The order of the low levels of CH₂⁶⁺ (isosceles triangle with apex angle 45°, R = 1 bohr)

Two electrons move in the continuum around fixed nuclei: H(1) and H(2) are each a distance R from C, at an angle of 45°, where R = 1. In atomic units Ĥ = h₁ + h₂ + 1/r₁₂, with h = −∇²/2 − 1/r_H(1) − 6/r_C − 1/r_H(2). Energies omit the nuclear repulsion, 1/0.765 + 2·6/1 ≈ 13.307. The point group is C2v, with H(1) at (0, 0.38, −0.69), C at (0, 0, 0.23) and H(2) at (0, −0.38, −0.69). Levels are numbered 1¹A₁, 2¹A₁, … in each sector. How much of their order can be proved?

Bounds are rounded outwards (lower ones down, upper ones up). Gaps come from the printed numbers.

The states of h below −1.56 are counted by the eigenvalues above 1 of its Birman–Schwinger kernel. Expanding that in 1950 Sturmians, with a bound on the rest, shows that eigenvalue number 31 is at most 0.937, so there are only 30: 13×a₁ + 7×b₂ + 7×b₁ + 3×a₂. Gaussian orbitals |i⟩ approximate those, and 7×a₁ + 4×b₂ + 3×b₁ + a₂ more allow for correlation. Bounds on their residuals prove h ≥ Σ eᵢ|i⟩⟨i| − 1.56(1 − P), where P projects on all 45. These are the main ones used below, with their radius about the centre of charge, their mean inverse distance from each kind of centre (which shows where they sit) and their e:

orbital | √⟨r²⟩ | ⟨1/r_H(1)⟩ | ⟨1/r_C⟩ | e
1a₁ | 0.366 | 1.01 | 6.00 | −20.011
2a₁ | 0.804 | 1.67 | 1.50 | −7.512
1b₂ | 0.866 | 1.03 | 1.54 | −6.403
1b₁ | 0.868 | 0.92 | 1.56 | −6.261
3a₁ | 1.1 | 0.68 | 1.57 | −5.834
4a₁ | 1.3 | 1.13 | 1.03 | −3.939
2b₂ | 1.4 | 1.07 | 0.91 | −3.771
2b₁ | 1.5 | 0.85 | 0.84 | −3.510
5a₁ | 1.8 | 0.76 | 0.76 | −3.370

Without repulsion a configuration has its bare energy, the sum of its e. A state with an electron outside P is only known to lie above −20.011 − 1.56 = −21.571, a ceiling on every bound from these orbitals. Bazley's projection restores part of the repulsion: by Cauchy–Schwarz, 1/r₁₂ is at least the operator that is (Q r₁₂ Q)⁻¹ on a set Q of configurations and 0 elsewhere, so that replacement lowers every level. Here Q holds all 2025 products, and the true Ĥ in the same space gives upper bounds (35 s). Each gap is relative to the level's distance below the one-electron ion at −20.006.

level | leading configuration (uncertified) | its bare energy | lower | upper | gap
1¹A₁ | (1a₁)² 99% | −20.011 − 20.011 = −40.022 | −36.675 | −36.414 | 1.6%
1³A₁ | 1a₁ 2a₁ 98% | −20.011 − 7.512 = −27.523 | −26.309 | −26.293 | 0.25%
2¹A₁ | 1a₁ 2a₁ 97% | −20.011 − 7.512 = −27.523 | −26.160 | −26.113 | 0.77%
1³B₂ | 1a₁ 1b₂ 98% | −20.011 − 6.403 = −26.414 | −25.104 | −25.086 | 0.35%
1¹B₂ | 1a₁ 1b₂ 96% | −20.011 − 6.403 = −26.414 | −24.983 | −24.941 | 0.85%
1³B₁ | 1a₁ 1b₁ 98% | −20.011 − 6.261 = −26.272 | −24.946 | −24.926 | 0.41%
1¹B₁ | 1a₁ 1b₁ 96% | −20.011 − 6.261 = −26.272 | −24.819 | −24.774 | 0.94%
2³A₁ | 1a₁ 3a₁ 98% | −20.011 − 5.834 = −25.845 | −24.645 | −24.630 | 0.32%
3¹A₁ | 1a₁ 3a₁ 96% | −20.011 − 5.834 = −25.845 | −24.486 | −24.438 | 1.1%
3³A₁ | 1a₁ 4a₁ 95% | −20.011 − 3.939 = −23.950 | −23.078 | −23.057 | 0.69%
4¹A₁ | 1a₁ 4a₁ 94% | −20.011 − 3.939 = −23.950 | −23.017 | −22.979 | 1.3%
2³B₂ | 1a₁ 2b₂ 97% | −20.011 − 3.771 = −23.782 | −22.946 | −22.922 | 0.82%
2¹B₂ | 1a₁ 2b₂ 95% | −20.011 − 3.771 = −23.782 | −22.924 | −22.893 | 1.1%
2³B₁ | 1a₁ 2b₁ 96% | −20.011 − 3.510 = −23.521 | −22.751 | −22.725 | 0.96%
2¹B₁ | 1a₁ 2b₁ 95% | −20.011 − 3.510 = −23.521 | −22.734 | −22.702 | 1.2%
4³A₁ | 1a₁ 5a₁ 96% | −20.011 − 3.370 = −23.381 | −22.709 | −22.692 | 0.63%
5¹A₁ | 1a₁ 5a₁ 95% | −20.011 − 3.370 = −23.381 | −22.689 | −22.664 | 0.94%

The same calculation puts every other level at −22.552 or above, so exactly 9·1 + 8·3 = 33 states lie lower, counting each level's spin and spatial degeneracy. The proved order is 1¹A₁ < 1³A₁ < 2¹A₁ < 1³B₂ < {1¹B₂, 1³B₁} < 1¹B₁ < 2³A₁ < 3¹A₁ < 3³A₁ < 4¹A₁ < {2³B₂, 2¹B₂} < {2³B₁, 2¹B₁, 4³A₁} < 5¹A₁, with chains of overlapping enclosures in braces. Within braces, 2³B₁ lies below 4³A₁.

Separate Temple–Lehmann bounds with correlated Gaussians narrow 1¹A₁ to [−36.4232905, −36.4232763], 1³A₁ to [−26.295150, −26.294877], 2¹A₁ to [−26.11649, −26.11618], 1³B₂ to [−25.08877, −25.08735] and 3¹A₁ to [−24.44198, −24.44136].

Where one configuration makes up at least half of both a triplet and a singlet of the same symmetry, the best of these enclosures test Hund's rule. The means are those of the pure configuration in each spin:

configuration | levels | ⟨r₁₂⟩ | ⟨1/r₁₂⟩ | singlet − triplet | lower level
1a₁ 2a₁ | 1³A₁, 2¹A₁ | 0.926, 0.891 | 1.27, 1.50 | [0.178387, 0.178970] | triplet
1a₁ 1b₂ | 1³B₂, 1¹B₂ | 0.868, 0.820 | 1.39, 1.60 | [0.10435, 0.14777] | triplet
1a₁ 1b₁ | 1³B₁, 1¹B₁ | 0.858, 0.809 | 1.40, 1.63 | [0.107, 0.172] | triplet
1a₁ 3a₁ | 2³A₁, 3¹A₁ | 0.948, 0.921 | 1.26, 1.52 | [0.18802, 0.20364] | triplet
1a₁ 4a₁ | 3³A₁, 4¹A₁ | 1.37, 1.36 | 0.929, 1.03 | [0.040, 0.099] | triplet
1a₁ 2b₂ | 2³B₂, 2¹B₂ | 1.36, 1.35 | 0.884, 0.923 | [−0.002, 0.053] | undecided
1a₁ 2b₁ | 2³B₁, 2¹B₁ | 1.46, 1.46 | 0.822, 0.852 | [−0.009, 0.049] | undecided
1a₁ 5a₁ | 4³A₁, 5¹A₁ | 1.71, 1.71 | 0.711, 0.749 | [0.003, 0.045] | triplet